The kinetic energy of HSB from energy bounds alone

HSB lies in the yz plane, with z pointing from S to B and H on the +y side. It has S–H = 1.36 Å, S–B = 1.81 Å and ∠HSB = 87°. Ĥ is the Coulomb Hamiltonian of 8 electrons (14 more are frozen) in 8 orbitals: 7a′² 8a′² 2a″² 9a′² of Hartree–Fock (RHF) in cc-pVDZ, and the 4 virtual combinations closest to the STO-3G space. Its rounded integrals define a finite-basis problem, not the continuum one. Energies are in mEh, with totals counted from E(RHF) = −422.717 Eh. The Fock levels are 7a′ −614 (47% on S), 8a′ −550 (73% on S), 2a″ −423 (89% on S), 9a′ −348 (82% on B), 10a′ 171 (94% on B), 3a″ 188 (89% on B), 11a′ 353 (50% on S) and 12a′ 479 (53% on B). Percentages are uncertified weights of orbitals on atoms and, below, of vectors in excitations i → a of the RHF determinant (only the largest are listed).

ψ is the lowest of 924 ¹A′ states (in Cs), and A is the kinetic energy, ½Σp² over the 8 active electrons (in Eh). Operators are projected on these states. Enclose ⟨A⟩ in ψ from the concavity of the lowest energy of Ĥ + λA, using a sharp floor under the second level and these trial states, found anew at each λ in fixed orbitals: configuration interaction truncated by excitation rank. Bounds are rounded outwards. Widths are taken from the printed bounds; other table entries, intermediate steps and diagnostics use unrounded values.

As exceptions, the worked example's bounds on ⟨A⟩, its δ, each λ* and ratios quoted in the text come from the printed numbers. The Ritz bound U is rounded up, and Temple's L down.

Shell by shell, RHF gives 2×1.424 (7a′) + 2×1.666 (8a′) + 2×1.556 (2a″) + 2×1.110 (9a′) ≈ 11.51. A's spectrum lies between A₋ = 8 and A₊ = 20.1. With ψ as a trial state, the lowest ¹A′ level of Ĥ + λ(A − 11.5) obeys E₀(λ) ≤ E₀(0) + λ(⟨A⟩ − 11.5). So ⟨A⟩ is enclosed by a Ritz bound U ≥ E₀(0) and Temple's L = E − σ²/(β − E) ≤ E₀(±λ), where E and σ are a trial state's mean energy and spread. β is the second level (at λ = 0, 93% 9a′ → 10a′) rounded down, and is proved by an untimed Cholesky factorization after lifting the lowest state. λ is in mEh per Eh.

CISDT (299 functions) has U = −57.5. At λ = 100, L = −82.02 − 55.724²/(136 + 82.02) ≈ −96.3, so ⟨A⟩ ≥ 11.5 + (−96.3 + 57.5)/100 ≈ 11.11. At λ = −100, L = −98.62 − 55.843²/(82 + 98.62) ≈ −115.9, so ⟨A⟩ ≤ 11.5 + (−57.5 + 115.9)/100 ≈ 12.09.
λ | E | σ | β | L | ⟨A⟩
−200 | −238.7 | 61.7 | −86 | −263.7 | ≤ 12.54
−100 | −98.6 | 55.8 | 82 | −115.9 | ≤ 12.09
−50 | −68.2 | 59.3 | 119 | −87.0 | ≤ 12.09
−20 | −59.7 | 61.0 | 133 | −79.0 | ≤ 12.58
0 | −57.5 | 61.5 | 139 | −76.8 | –
20 | −58.0 | 61.4 | 142 | −76.9 | ≥ 10.53
50 | −63.0 | 60.2 | 144 | −80.6 | ≥ 11.03
100 | −82.0 | 55.7 | 136 | −96.3 | ≥ 11.11
200 | −152.0 | 44.6 | 91 | −160.3 | ≥ 10.98

Summed over excited states, the uncertified curvature −E₀″(0) is χ = 2×0.500²/540 (42% 9a′ → 12a′) + 2×0.431²/661 (24% 8a′ → 12a′) + 2×0.568²/708 (21% 8a′ 9a′ → 3a″²) + 2×0.526²/754 (21% 7a′ 9a′ → 3a″²) + … ≈ 0.00638. If the uncertainty δ = U − L(0) = 19.3 and χ stayed constant, ±λ would give a width of 2δ/λ + χλ, which is least, 0.99, at λ* = √(38.6/0.00638) ≈ 78. Of the actual 0.98, rounding aside, about 67% comes from curvature, 29% from the errors of L and the rest from the error of U.

For each trial space, trying round λ in a range set by λ*, the excitation gap and A's spread, and with the width in units of 0.0334, the distance from RHF's 11.5115 to the uncertified true 11.5449:
trial | dimension | ms each | δ | λ* | best λ tried | lower | upper | width
RHF | 1 | <0.1 | 440 | 370 | ±100 | A₋ | A₊ | 360
CISD | 87 | 0.5 | 33 | 100 | ±100 | 10.9 | 12.7 | 54
CISDT | 299 | 4 | 19 | 78 | ±100 | 11.11 | 12.09 | 29
CISDTQ | 625 | 27 | 1.0 | 18 | ±20 | 11.44 | 11.68 | 7.2
CISDTQ5 | 837 | 59 | 0.22 | 8.3 | ±10 | 11.49 | 11.60 | 3.3
CISDTQ56 | 913 | 76 | 0.0096 | 1.7 | ±2 | 11.533 | 11.557 | 0.72

From CISDT to CISDTQ56, δ shrinks 2000-fold and the width 41-fold. The RHF value, 11.5115, is first excluded by CISDTQ56, and that proves that correlation in this space raises ⟨A⟩ by 0.021 to 0.046 Eh. Of the uncertified shift, 0.0334, changes of occupation (chiefly 7a′ −0.031, 9a′ −0.068, 10a′ +0.050, 3a″ +0.046 and 11a′ +0.024) supply 0.0609. The other −0.0275 is off-diagonal, A_pq times the density matrix, with its largest terms from 2a″–3a″ (2×0.522×(−0.0566) ≈ −0.059), 9a′–12a′ (2×0.571×0.0310 ≈ 0.035) and 8a′–12a′ (2×0.231×(−0.0232) ≈ −0.011).

Varying S–B, with new orbitals but λ kept near its best value above, CISDTQ56 gives:
S–B | RHF value | β − U | δ | λ | lower | upper
1.60 Å | 11.825 | 196 | 0.0060 | ±1 | 11.845 | 11.864
1.81 Å | 11.511 | 198 | 0.0096 | ±2 | 11.533 | 11.557
2.10 Å | 11.209 | 185 | 0.016 | ±2 | 11.225 | 11.254
2.40 Å | 10.998 | 156 | 0.024 | ±2 | 10.997 | 11.032
2.90 Å | 10.808 | 102 | 0.033 | ±5 | 10.774 | 10.808

So ⟨A⟩ falls at each step from 1.60 Å to 2.90 Å.